Building the Kantorovich potential of three electrons on 8 sites of a square lattice

A finite lattice model has three electrons, at most one per site. The sites are A (1,0), B (2,0), C (1,1), D (1,2), E (1,3), F (2,3), G (0,4), H (2,4):

    A B
    C
    D
    E F
  G   H

The Coulomb pair energy 120/r is rounded to w = 120, 85, 60, 54, 40, 38, 30, 29, 27 at squared distances r² = 1, 2, 4, 5, 9, 10, 16, 17, 20. The mean occupations are ρ = A 0.2, B 0.5, C 0.15, D 0.4, E 0.6, F 0.3, G 0.3, H 0.55. A plan is a mixture of configurations (lists of occupied sites) with these means, and V is the least mean repulsion of any plan. No quantum state with these occupations has less.

The pair energies are
    B   C   D   E   F  G   H
A 120 120  60  40  38 29  29
B      85  54  38  40 27  30
C         120  60  54 38  38
D             120  85 54  54
E                 120 85  85
F                     54 120
G                         60

Given any potential u on the sites, call a configuration's repulsion minus its sum of u its net energy. If c is the lowest of the 56 net energies, averaging gives V ≥ c + Σ u_i ρ_i. Start from the Hartree potential Σ_{j≠i} w_ij ρ_j, rounded: u = A 162, B 118, C 199, D 200, E 192, F 224, G 147, H 153. The lowest is CFG, with c = 146 − 199 − 224 − 147 = −424, so V ≥ −424 + 511.9 = 87.9.

If every lowest configuration has at most k electrons in a set S, but ρ(S) > k, raising u on S by δ gains δ(ρ(S) − k), until a fuller configuration ties. Each step scans many sets for an S with a large gain. It lists the configurations that are lowest, then one that ties with them soonest and its present net energy.
1. S = BEGH has ρ = 1.95 but gets 1 from CFG. BFG has 2 there, at 121 − 118 − 224 − 147 = −368, so δ = 56. Now u = (162, 174, 199, 200, 248, 224, 203, 209), c = −480, V ≥ 141.1.
2. S = D has ρ = 0.4 but gets none from BFG, CFG. BDH has 1 there, at 138 − 174 − 200 − 209 = −445, so δ = 35. Now u = (162, 174, 199, 235, 248, 224, 203, 209), c = −480, V ≥ 155.1.
3. S = ADEF has ρ = 1.5 but gets 1 from BDH, BFG, CFG. DFG has 2 there, at 193 − 235 − 224 − 203 = −469, so δ = 11. Now u = (173, 174, 199, 246, 259, 235, 203, 209), c = −491, V ≥ 160.6.
4. S = ABCDEF has ρ = 2.15 but gets 2 from BDH, BFG, CFG, DFG. BDF has 3 there, at 179 − 174 − 246 − 235 = −476, so δ = 15. Now u = (188, 189, 214, 261, 274, 250, 203, 209), c = −521, V ≥ 162.85.
5. S = ACDE has ρ = 1.35 but gets at most 1 from BDF, BDH, BFG, CFG, DFG. AEH has 2 there, at 154 − 188 − 274 − 209 = −517, so δ = 4. Now u = (192, 189, 218, 265, 278, 250, 203, 209), c = −525, V ≥ 164.25.
6. S = BEG has ρ = 1.4 but gets 1 from AEH, BDF, BDH, CFG, DFG. BEH has 2 there, at 153 − 189 − 278 − 209 = −523, so δ = 2. Now u = (192, 191, 218, 265, 280, 250, 205, 209), c = −527, V ≥ 165.05.
7. S = CDE has ρ = 1.15 but gets 1 from AEH, BDF, BDH, BEH, CFG, DFG. BDE has 2 there, at 212 − 191 − 265 − 280 = −524, so δ = 3. Now u = (192, 191, 221, 268, 283, 250, 205, 209), c = −530, V ≥ 165.5.

The lowest configurations can now be mixed into ρ, and such a plan attains the bound:
probability | configuration | repulsion | sum of u
0.25 | BEH | 38 + 30 + 85 = 153 | 683
0.2 | AEH | 40 + 29 + 85 = 154 | 684
0.15 | BDE | 54 + 38 + 120 = 212 | 742
0.15 | CFG | 54 + 38 + 54 = 146 | 676
0.15 | DFG | 85 + 54 + 54 = 193 | 723
0.1 | BDH | 54 + 30 + 54 = 138 | 668
Hence V = 0.25·153 + 0.2·154 + 0.15·212 + 0.15·146 + 0.15·193 + 0.1·138 = 165.5, which is 90.53 below the mean field, Σ_{i<j} w_ij ρ_i ρ_j = 256.03. Relative to that 90.53, the gap was 86% initially, 11% after step 2, 2.9% after step 4 and 0.50% after step 6.

Other starting points would have given:
trial potential | u, rounded | lowest | V ≥ | gap
zero | 0, 0, 0, 0, 0, 0, 0, 0 | BGH | 117 | 54%
the Fermi–Amaldi potential, 2/3 of Σ_{j≠i} w_ij ρ_j | 108, 79, 133, 134, 128, 149, 98, 102 | AFG, CFG | 107.65 | 64%
the potential of ρ less the one unit of charge nearest the site (its own first) | 75, 73, 106, 128, 144, 140, 90, 104 | CFG | 141.2 | 27%